Boundary terms in a cluster bound for the extended Hubbard model on the dimerized zigzag ladder at n = 7/6

Spin-½ electrons move on an infinite one-dimensional lattice with sites A and B in each cell. Each cell's bonds, with the far end's cell offset in brackets, are of three types:
  α (strong): A–B, with t = 1, V = 0.5
  β (weak): B–A(1), with t = 0.3, V = 0.15
  γ (second neighbours): A–A(1), B–B(1), with t = −0.2, V = 0.1
Each site has four bonds.

  H = Σ_bonds [−t T_ij + V n_i n_j] + Σ_sites U d_i,

with T_ij = Σ_σ (c†_iσ c_jσ + h.c.), n_i = n_i↑ + n_i↓ and d_i = n_i↑ n_i↓. Here U = 4. There are n = 7/6 electrons per site, or 7/3 per cell, and e is the ground-state energy per site.

Take the cluster A0 B0 A1 B1 A2, with sites numbered 1 to 5 in that order. Sites are named by position, so B1 is site B of cell 1. Which equalities between the means of equivalent operators raise its lower bound on e most, starting from equal weights?

Bounds are rounded outwards (lower ones down, upper ones up). Gaps and percentages come from the printed numbers.

Averaging a ground state over the lattice's symmetries keeps its energy and gives equivalent terms equal means. All sites are equivalent. So if a cluster operator h has the same total coefficient, for each type of term, as one cell of H − μ Σ n_i, then 2e − (7/3)μ = ⟨h⟩, which is at least the lowest level λ of h over all sectors of particle number and Sᶻ. Each bound has its own best μ, and a cluster's means refer to a mixture of the lowest states of h with the right density. The cluster has the bonds α 12 34, β 23 45, γ 13 24 35. Equal weights give
  h = −0.5(T_12 + T_34) − 0.15(T_23 + T_45) + (2/15)(T_13 + T_24 + T_35) + 1.6(d_1 + d_2 + d_3 + d_4 + d_5) + 0.25(n_1 n_2 + n_3 n_4) + 0.075(n_2 n_3 + n_4 n_5) + (1/15)(n_1 n_3 + n_2 n_4 + n_3 n_5) − μ[0.4(n_1 + n_2 + n_3 + n_4 + n_5)],
and e ≥ 0.5287 at μ ≈ 3.93. The largest sector has 100 states. Some of the means that should agree are (uncertified)
  d_1 0.144, d_2 0.128, d_3 0.214, d_4 0.224, d_5 0.515;
  T_12 1.613, T_34 1.499;
  n_1 n_2 0.855, n_3 n_4 1.092;
  T_23 0.304, T_45 0.806;
  n_2 n_3 1.125, n_4 n_5 1.649;
  T_13 −0.181, T_24 −0.088, T_35 −0.763;
  n_1 n_3 1.168, n_2 n_4 1.150, n_3 n_5 1.624;
  n_1 1.049, n_2 1.013, n_3 1.120, n_4 1.141, n_5 1.510.

Upper bounds come from trial states. Uncorrelated sites, filled at random so as to minimize just the on-site terms, have energy 1793/1440. A Hartree–Fock state in a tripled cell (local spins up to 0.39, a net spin of 0.08 per site, densities that differ by up to 0.35 on equivalent sites) gives e ≤ 0.8095. Matrix-product states of bond dimension 16, 40 and 100 give e ≤ 0.6601, 0.6584 and 0.6581. A gap is the distance from a lower bound to 0.6581, relative to the energy 1793/1440 − 0.6581 ≈ 0.5870 gained over the uncorrelated sites.

If operators F and G are equivalent in the lattice, a multiple of F − G may be added to h, and the best one forces ⟨F⟩ = ⟨G⟩. We write S_i for the spin at i, X_ij = Σ_σ (c†_iσ c_jσ + h.c.) n_i,−σ and S_ij = ½ c†_i σ c_j + h.c. (σ being the Pauli matrices). For the five types of operator whose means disagree most, among simple ones on up to three orbitals, imposing just the most violated relation gives
  n_3 T_24 − n_4 T_35, with mean 0.899: e ≥ 0.5633;
  n_5 T_34 − n_2 T_34, with mean 0.843: e ≥ 0.5597;
  n_3 T_45 − n_4 T_23, with mean 0.726: e ≥ 0.5527;
  d_5 T_34 − d_2 T_34, with mean 0.677: e ≥ 0.5530;
  T_24 − T_35, with mean 0.675: e ≥ 0.5658.
Each step below makes such trials and keeps the best, reoptimizing all coefficients. An arrow is a translation, and ~ another symmetry.
step | F | G | their sites | ⟨F⟩, ⟨G⟩ before | both after | lower bound | its rise as a share of the starting gap
1 | T_24 | T_35 | B0 B1 ~ A1 A2 | −0.088, −0.763 | −0.462 | 0.5658 | 29%
2 | X_31 | X_53 | A1 A0 → A2 A1 | −0.011, −0.431 | −0.254 | 0.5800 | 11%
3 | S_5·S_34 | S_2·S_34 | A2 A1 B1 ~ B0 A1 B1 | 0.213, 0.046 | 0.048 | 0.5843 | 3.3%
4 | n_5 | n_4 | A2 ~ B1 | 1.318, 1.109 | 1.189 | 0.5888 | 3.5%
5 | n_5 d_4 | n_4 d_5 | A2 B1 ~ B1 A2 | 0.274, 0.189 | 0.246 | 0.6071 | 14%
6 | X_12 | X_34 | A0 B0 → A1 B1 | 0.888, 0.724 | 0.788 | 0.6116 | 3.5%
7 | X_45 | X_32 | B1 A2 ~ A1 B0 | 0.536, 0.363 | 0.463 | 0.6159 | 3.3%
8 | X_13 | X_35 | A0 A1 → A1 A2 | −0.179, −0.291 | −0.227 | 0.6186 | 2.1%
9 | n_4 T_12 | n_1 T_34 | B1 A0 B0 ~ A0 A1 B1 | 1.599, 1.430 | 1.514 | 0.6198 | 0.9%

At step 5 the largest mismatch, 0.096 between X_25 and X_52, would have gained 0.0036, against 0.0183 for the one kept. Steps 2, 3, 5, 6, 7, 8 and 9 bring in operators that h did not contain. Rounded to three decimals, the final certificate, at μ = 4.224, adds to h
  0.101(T_24 − T_35) + 0.021(X_31 − X_53) + 0.012(S_5·S_34 − S_2·S_34) + 0.921(n_5 − n_4) + 1.057(n_5 d_4 − n_4 d_5) + 0.125(X_12 − X_34) + 0.098(X_45 − X_32) + 0.106(X_13 − X_35) + 0.027(n_4 T_12 − n_1 T_34).
With 0, 1, 2, … electrons the lowest levels are about 0.00, −2.87, −5.09, −6.89, −8.17, −8.616, −8.618, −8.615, −8.34, −7.20, −5.50. The proved minimum gives e ≥ [−8.6177 + 4.224 × 7/3]/2 ≥ 0.6191. A separate certificate, not shown, has less rounded coefficients, and its own minimum over all particle numbers gives 0.6198.

Optimizing the weights of H's terms imposes 16 relations and gives 0.6322. Whole families, with P_ij = c†_i↑ c†_i↓ c_j↓ c_j↑ + h.c., Y_ij = Σ_σ (c†_iσ c_jσ + h.c.)(n_i,−σ − n_j,−σ)² and R_kij = c†_k↑ c†_k↓ (c_i↓ c_j↑ + c_j↓ c_i↑) + h.c., add to that:
family | more relations | lower bound | share of that gap closed
+ S_k·S_ij | 12 | 0.6374 | 20%
+ X_ij | 12 | 0.6365 | 17%
+ R_kij | 12 | 0.6363 | 16%
+ n_i d_j | 12 | 0.6356 | 13%
+ n_k S_i·S_j | 12 | 0.6346 | 9.3%
+ n_k T_ij | 12 | 0.6345 | 8.9%
+ d_k S_i·S_j | 12 | 0.6344 | 8.5%
+ S_i·S_j | 4 | 0.6337 | 5.8%
+ Y_ij | 4 | 0.6335 | 5.0%
+ P_ij | 4 | 0.6332 | 3.9%
+ d_k T_ij | 12 | 0.6332 | 3.9%
+ d_i d_j | 4 | 0.6329 | 2.7%
+ n_k n_i n_j | 4 | 0.6328 | 2.3%
+ the families on up to two orbitals together | 40 | 0.6377 | 21%
+ the families on up to three orbitals together | 116 | 0.6396 | 29%
The first eight families' largest mismatches at the optimized weights are S_3·S_45 0.201 against S_1·S_23 0.131; X_54 0.446 against X_23 0.378; R_345 −0.103 against R_123 −0.140; n_3 d_2 0.238 against n_4 d_5 0.231; n_2 S_1·S_3 −0.015 against n_4 S_3·S_5 −0.078; n_1 T_23 0.793 against n_3 T_45 0.753; d_2 S_1·S_3 −0.022 against d_4 S_3·S_5 −0.057; S_1·S_3 0.005 against S_3·S_5 −0.021.
The last row took 6 s from a warm start, and the nine chosen relations reach 82% of its gain over their starting point.

The gap 0.0185 of the best bound splits among the terms of H by the difference of their uncertified means:
term | coefficient per site | mean in the bound | in the best trial state | part of the gap
d_i | 4 | 0.22964 | 0.22899 | −0.00260
T_ij on α bonds | −0.5 | 1.32983 | 1.33623 | −0.00320
n_i n_j on α bonds | 0.25 | 1.21546 | 1.21823 | 0.00069
T_ij on β bonds | −0.15 | 0.57676 | 0.48138 | 0.01431
n_i n_j on β bonds | 0.075 | 1.32042 | 1.33283 | 0.00093
T_ij on γ bonds | 0.2 | −0.31860 | −0.28226 | 0.00727
n_i n_j on γ bonds | 0.1 | 1.33306 | 1.34327 | 0.00102
These approximate parts add up to 0.01842.

Result: 0.6396 ≤ e ≤ 0.6581, a gap of 3.2%. The lower bound comes from adding the families on up to three orbitals together, by a separate certificate that is not shown. The best mean-field energy found, 0.8095, is too high by 0.1514 to 0.1699.